Magnetization curves of an Ising model on the Lieb lattice, with J₁, J₂, J₃ and J₃′

The infinite Lieb lattice consists of the integer points (x, y) with no odd coordinate (type A) or one (type B), with metric R² = x² + y². Each site has a spin σ = ±1, and H = Σ J σᵢσⱼ, counting each pair once, with couplings labelled by symmetry class.

class | R² | example | pairs per site
1 | 1 | (0,0) to (1,0), A–B | 4/3
2 | 2 | (1,0) to (0,1), B–B | 4/3
3 | 4 | (0,0) to (2,0), A–A | 2/3
3′ | 4 | (−1,0) to (1,0), B–B, a site at its midpoint | 2/3

Bound the least energy per site E₀ at each magnetization M from 0 to 1, for (J₁, J₂, J₃, J₃′) = (5, 3, 2, 2), (4, 2, 1, 1), (3, 3, 3, 2), (8, 3, 2, 1) and (6, 5, 5, 3).

With spatial averages M = ⟨σ⟩ and C = ⟨σᵢσⱼ⟩, the energy per site is E = (4/3)J₁C₁ + (4/3)J₂C₂ + (2/3)J₃C₃ + (2/3)J₃′C₃′. An inequality that holds in every state of a small cluster can be averaged over all the cluster's symmetry images. That makes it a linear constraint on these moments in any configuration, periodic or not. Below, a, b, c, … are the values on a cluster's sites, in order, and brackets give the classes of their pairs. Coexisting domains of two structures attain the chord between their points (M, E). Kanamori's method proves a chord to be E₀ by writing E minus the chord as a sum of nonnegative terms. Overall M = (M_A + 2M_B)/3.

For (5, 3, 2, 2), E = (20/3)C₁ + 4C₂ + (4/3)C₃ + (4/3)C₃′. A search of periodic cells suggests these structures, with moments (M_A, M_B, C₁, C₂, C₃, C₃′):
I: σ = −1 only at (0,0), (1,0), (1,2), with periods (2,2), (2,−2) (6-site √2×√2 cell); (0, 0, 0, −1, −1, 1); M = 0, E = −4
II: σ = −1 only at (0,0), (0,1), (2,1), (2,2), (0,3), with periods (4,0), (2,4) (12-site cell); (0, 1/4, −1/4, −1/2, −1/2, 1/2); M = 1/6, E = −11/3
III: σ = −1 only where 2x + y ≡ 0 mod 4 (6-site cell); (0, 1/2, −1/2, 0, 0, 1); M = 1/3, E = −2
IV: σ = −1 only at (0,0), (2,2), (0,3), with periods (4,0), (2,4) (12-site cell); (0, 3/4, −1/4, 1/2, −1/2, 1/2); M = 1/2, E = 1/3
V: σ = −1 only where 2x + y ≡ 0 mod 6 (9-site cell); (1/3, 2/3, 0, 1/3, −1/3, 1/3); M = 5/9, E = 4/3
VI: σ = −1 only where x + y ≡ 0 mod 4 (6-site √2×√2 cell); (0, 1, 0, 1, −1, 1); M = 2/3, E = 4
VII: σ = +1 everywhere; (1, 1, 1, 1, 1, 1); M = 1, E = 40/3

On the pair a (1,0), b (0,1) [types BB; in class 2], L₁ = ⟨(1−a)(1−b)⟩ = 1 − 2M_B + C₂ ≥ 0.
On the straight row a (0,0), b (1,0), c (2,0) [types ABA; ab, bc in class 1; ac in 3], ⟨(a+b+c)²⟩ = 3 + 4C₁ + 2C₃ ≥ 1, as the sum is odd, so L₂ = 1 + 2C₁ + C₃ ≥ 0.
On (0,0), (1,0), (0,1) [types ABB; ab, ac in 1; bc in 2], (a+b+c)² ≥ 1 gives L₃ = 1 + 2C₁ + C₂ ≥ 0.
On the centred square a (0,−1), b (−1,0), c (0,0), d (1,0), e (0,1) [types BBABB; ac, bc, cd, ce in 1; ab, ad, be, de in 2; ae, bd in 3′], ⟨(a+b+c+d+e)²⟩ = 5 + 8C₁ + 8C₂ + 4C₃′ ≥ 1, so L₄ = 1 + 2C₁ + 2C₂ + C₃′ ≥ 0.
On a (0,0), b (1,0), c (2,0), d (0,1), e (2,1), f (1,2) [types ABABBB], add these lines, whose means follow the arrows:
  −6(a + c) → −12M_A
  f − 3(d + e) − 7b → −12M_B
  6(ab + bc) + 2(ad + ce) → 16C₁
  3(bd + be) + df + ef → 8C₂
  6ac → 6C₃
  de − bf → 0, in a further class 3″, with R² = 4
  2(ae + cd) − 2(af + cf) → 0, in a further class 4, with R² = 5
Over 2⁶ states the least sum is −14, so L₅ = 7 − 6M_A − 6M_B + 8C₁ + 4C₂ + 3C₃ ≥ 0.
Chord I–II is exact, as E − (2M − 4) = (1/3)L₁ + L₂ + (5/9)L₃ + (4/3)L₄ + (1/9)L₅ ≥ 0.
On a (−1,0), b (0,0), c (1,0), d (0,1) [types BABB; ab, bc, bd in 1; ad, cd in 2; ac in 3′], ⟨(a+b+c+d−1)²⟩ = 5 − 2M_A − 6M_B + 6C₁ + 4C₂ + 2C₃′ ≥ 1, so L₆ = 2 − M_A − 3M_B + 3C₁ + 2C₂ + C₃′ ≥ 0.
On the sites of L₄, ⟨(a+b+c+d+e−2)²⟩ = 9 − 4M_A − 16M_B + 8C₁ + 8C₂ + 4C₃′ ≥ 1, so L₇ = 2 − M_A − 4M_B + 2C₁ + 2C₂ + C₃′ ≥ 0.
Chord II–III is exact, as E − (10M − 16/3) = (1/3)L₂ + (1/3)L₅ + (2/3)L₆ + (2/3)L₇ ≥ 0.
On (0,0), (1,0) [types AB; in class 1], L₈ = ⟨(1−a)(1−b)⟩ = 1 − M_A − M_B + C₁ ≥ 0.
On a (0,0), b (1,0), c (2,0), d (0,1), e (0,2), f (2,2) [types ABABAA], add:
  f − 2(c + e) − 3a → −6M_A
  −3(b + d) → −6M_B
  2(ab + ad) + bc + de → 6C₁
  2bd → 2C₂
  ac + ae → 2C₃
  be + cd − (bf + df) → 0, in class 4
  ce − af → 0, in a further class 5′, with R² = 8
Over 2⁶ states the least sum is −6, so L₉ = 3 − 3M_A − 3M_B + 3C₁ + C₂ + C₃ ≥ 0.
Chord III–IV is exact, as E − (14M − 20/3) = (1/3)L₁ + (1/3)L₂ + (4/3)L₇ + (1/3)L₈ + L₉ ≥ 0.
On (−1,0), (1,0) [types BB; in class 3′], L₁₀ = ⟨(1−a)(1−b)⟩ = 1 − 2M_B + C₃′ ≥ 0.
Chord IV–V is exact, as E − (18M − 26/3) = (4/3)L₁ + (2/3)L₇ + (4/3)L₈ + (4/3)L₉ + (2/3)L₁₀ ≥ 0.
On (0,0), (2,0) [types AA; in class 3], L₁₁ = ⟨(1−a)(1−b)⟩ = 1 − 2M_A + C₃ ≥ 0.
Chord V–VI is exact, as E − (24M − 12) = (10/3)L₁ + (14/3)L₈ + (2/3)L₉ + (4/3)L₁₀ + (2/3)L₁₁ ≥ 0.
Chord VI–VII is exact, as E − (28M − 44/3) = 4L₁ + (20/3)L₈ + (4/3)L₁₀ + (4/3)L₁₁ + (4/3)(1 − M_B) ≥ 0.

So in a field, with energy E − hM, M = 0 for 0 < h < 2, M = 1/6 for 2 < h < 10, M = 1/3 for 10 < h < 14, M = 1/2 for 14 < h < 18, M = 5/9 for 18 < h < 24, M = 2/3 for 24 < h < 28 and M = 1 for h > 28. A linear program at fixed M also bounds E₀, starting from the range that the one-site moments leave each term alone (Fréchet's inequalities). The table gives its bound at the M of I, II, III, IV, V and VI as larger clusters are admitted, and the worst gap there, relative to the 109/27 by which II beats a random arrangement with the same M, which has E = 10/27.

M | 0 | 1/6 | 1/3 | 1/2 | 5/9 | 2/3 | gap
each term alone (Fréchet) | −40/3 | −9 | −14/3 | −1/3 | 10/9 | 4 | 231%
plus L on ≤ 3 sites | −20/3 | −50/9 | −40/9 | −2/9 | 32/27 | 4 | 66%
plus L on ≤ 4 sites | −16/3 | −4 | −8/3 | −2/9 | 32/27 | 4 | 33%
plus L on ≤ 5 sites | −4 | −34/9 | −8/3 | 0 | 32/27 | 4 | 17%
plus L on ≤ 6 sites | −4 | −11/3 | −2 | 1/3 | 4/3 | 4 | 0

For (4, 2, 1, 1), E = (16/3)C₁ + (8/3)C₂ + (2/3)C₃ + (2/3)C₃′. The candidates are:
VIII: σ = −1 only where 2x + y ≡ 0, 3 mod 4 (6-site cell); (0, 0, −1/2, 0, 0, 0); M = 0, E = −8/3
II: M = 1/6, E = −8/3
III: M = 1/3, E = −2
IV: M = 1/2, E = 0
VI: M = 2/3, E = 8/3
VII: M = 1, E = 28/3

Chord VIII–II is exact, as E + 8/3 = (2/3)L₂ + (4/3)L₃ + (2/3)L₄ ≥ 0.
Chord II–III is exact, as E − (4M − 10/3) = (1/3)L₂ + (8/9)L₃ + (1/9)L₅ + (2/3)L₆ ≥ 0.
Chord III–IV is exact, as E − (12M − 6) = L₁ + (1/3)L₂ + (2/3)L₇ + (7/3)L₈ + (1/3)L₉ ≥ 0.
Chord IV–VI is exact, as E − (16M − 8) = 2L₁ + (10/3)L₈ + (2/3)L₉ + (2/3)L₁₀ ≥ 0.
Chord VI–VII is exact, as E − (20M − 32/3) = (8/3)L₁ + (16/3)L₈ + (2/3)L₁₀ + (2/3)L₁₁ + (4/3)(1 − M_B) ≥ 0.
So M = 1/6 for 0 < h < 4, M = 1/3 for 4 < h < 12, M = 1/2 for 12 < h < 16, M = 2/3 for 16 < h < 20 and M = 1 for h > 20. At M = 1/3 the linear program's bound, with Fréchet's inequalities always kept, drops from −2 to −20/9 without L₂. No other single L matters there.

For (3, 3, 3, 2), E = 4C₁ + 4C₂ + 2C₃ + (4/3)C₃′. The candidates are:
I: M = 0, E = −14/3
IX: σ = −1 only at (0,0), (0,1), with periods (2,2), (2,−2) (6-site √2×√2 cell); (0, 1/2, 0, 0, −1, 0); M = 1/3, E = −2
V: M = 5/9, E = 10/9
VI: M = 2/3, E = 10/3
VII: M = 1, E = 34/3

On the square a (0,−1), b (−1,0), c (1,0), d (0,1) [types BBBB; ab, ac, bd, cd in 2; ad, bc in 3′], ⟨(a+b+c+d−1)²⟩ = 5 − 8M_B + 8C₂ + 4C₃′ ≥ 1, so L₁₂ = 1 − 2M_B + 2C₂ + C₃′ ≥ 0.
On the sites of L₉, add:
  f − 3(c + e) − 7a → −12M_A
  −6(b + d) → −12M_B
  6(ab + ad) + 2(bc + de) → 16C₁
  6bd → 6C₂
  3(ac + ae) + cf + ef → 8C₃
  2(be + cd) − 2(bf + df) → 0, in class 4
  ce − af → 0, in class 5′
Over 2⁶ states the least sum is −14, so L₁₃ = 7 − 6M_A − 6M_B + 8C₁ + 3C₂ + 4C₃ ≥ 0.
Chord I–IX is exact, as E − (8M − 14/3) = (2/9)L₂ + (4/3)L₁₂ + (4/9)L₁₃ ≥ 0.
On a (−1,0), b (0,0), c (1,0), d (0,1), e (2,1), f (0,2) [types BABBBA], add:
  −2(b + f) → −4M_A
  −2(a + c + d) → −6M_B
  ab + bc + bd + df → 4C₁
  ad + cd → 2C₂
  2bf → 2C₃
  ac → C₃′
  af + cf − (be + ef) → 0, in class 4
Over 2⁶ states the least sum is −5, so L₁₄ = 5 − 4M_A − 6M_B + 4C₁ + 2C₂ + 2C₃ + C₃′ ≥ 0.
Chord IX–V is exact, as E − (14M − 20/3) = (4/3)L₁ + (2/3)L₇ + (2/3)L₁₁ + (2/3)L₁₄ ≥ 0.
Chord V–VI is exact, as E − (20M − 10) = (10/3)L₁ + (8/3)L₈ + L₁₀ + (4/3)L₁₁ + (1/3)L₁₄ ≥ 0.
Chord VI–VII is exact, as E − (24M − 38/3) = 4L₁ + 4L₈ + (4/3)L₁₀ + 2L₁₁ + (4/3)(1 − M_B) ≥ 0.
So M = 0 for 0 < h < 8, M = 1/3 for 8 < h < 14, M = 5/9 for 14 < h < 20, M = 2/3 for 20 < h < 24 and M = 1 for h > 24.

For (8, 3, 2, 1), E = (32/3)C₁ + 4C₂ + (4/3)C₃ + (2/3)C₃′. The candidates are:
VIII: M = 0, E = −16/3
X: σ = −1 on type A and σ = +1 on type B; (−1, 1, −1, 1, 1, 1); M = 1/3, E = −14/3
IV: M = 1/2, E = −1
VI: M = 2/3, E = 10/3
VII: M = 1, E = 50/3

On the sites of L₄, ⟨(a+b+2c+d+e−1)²⟩ = 9 − 4M_A − 8M_B + 16C₁ + 8C₂ + 4C₃′ ≥ 1, so L₁₅ = 2 − M_A − 2M_B + 4C₁ + 2C₂ + C₃′ ≥ 0.
Chord VIII–X is exact, as E − (2M − 16/3) = (4/3)L₂ + (8/3)L₃ + (2/3)L₁₅ ≥ 0.
Chord X–IV is exact, as E − (22M − 12) = (8/3)L₁ + (4/3)L₂ + (2/3)L₇ + (20/3)L₈ ≥ 0.
Chord IV–VI is exact, as E − (26M − 14) = (11/3)L₁ + (8/9)L₂ + 8L₈ + (2/3)L₁₀ + (1/9)L₁₃ ≥ 0.
Chord VI–VII is exact, as E − (40M − 70/3) = 4L₁ + (32/3)L₈ + (2/3)L₁₀ + (4/3)L₁₁ + (20/3)(1 − M_B) ≥ 0.
So M = 0 for 0 < h < 2, M = 1/3 for 2 < h < 22, M = 1/2 for 22 < h < 26, M = 2/3 for 26 < h < 40 and M = 1 for h > 40. At M = 1/3 the linear program's bound drops from −14/3 to −82/15 without L₂. No other single L matters there.

For (6, 5, 5, 3), E = 8C₁ + (20/3)C₂ + (10/3)C₃ + 2C₃′. The candidates are:
I: M = 0, E = −8
II: M = 1/6, E = −6
IX: M = 1/3, E = −10/3
V: M = 5/9, E = 16/9
VI: M = 2/3, E = 16/3
VII: M = 1, E = 20

Chord I–II is exact, as E − (12M − 8) = (4/3)L₂ + (2/3)L₅ + 2L₁₂ ≥ 0.
Chord II–IX is exact, as E − (16M − 26/3) = (1/3)L₁ + (2/9)L₂ + (2/3)L₇ + (4/3)L₁₂ + (7/9)L₁₃ ≥ 0.
On a (0,0), b (1,0), c (2,0), d (0,1), e (2,1), f (0,2), g (1,2), k (2,2) [types ABABBABA], add:
  −2(a + c + f + k) → −8M_A
  −2(b + d + e + g) → −8M_B
  ab + ad + bc + ce + df + ek + fg + gk → 8C₁
  bd + be + dg + eg → 4C₂
  ac + af + ck + fk → 4C₃
Over 2⁸ states the least sum is −8, so L₁₆ = 2 − 2M_A − 2M_B + 2C₁ + C₂ + C₃ ≥ 0.
Chord IX–V is exact, as E − (23M − 11) = (5/3)L₁ + L₇ + L₁₀ + (1/3)L₁₁ + 3L₁₆ ≥ 0.
Chord V–VI is exact, as E − (32M − 16) = (14/3)L₁ + 4L₈ + 2L₁₀ + (4/3)L₁₁ + 2L₁₆ ≥ 0.
Chord VI–VII is exact, as E − (44M − 24) = (20/3)L₁ + 8L₈ + 2L₁₀ + (10/3)L₁₁ + 4(1 − M_B) ≥ 0.
So M = 0 for 0 < h < 12, M = 1/6 for 12 < h < 16, M = 1/3 for 16 < h < 23, M = 5/9 for 23 < h < 32, M = 2/3 for 32 < h < 44 and M = 1 for h > 44.

The searches whose results were kept took 0.7 s.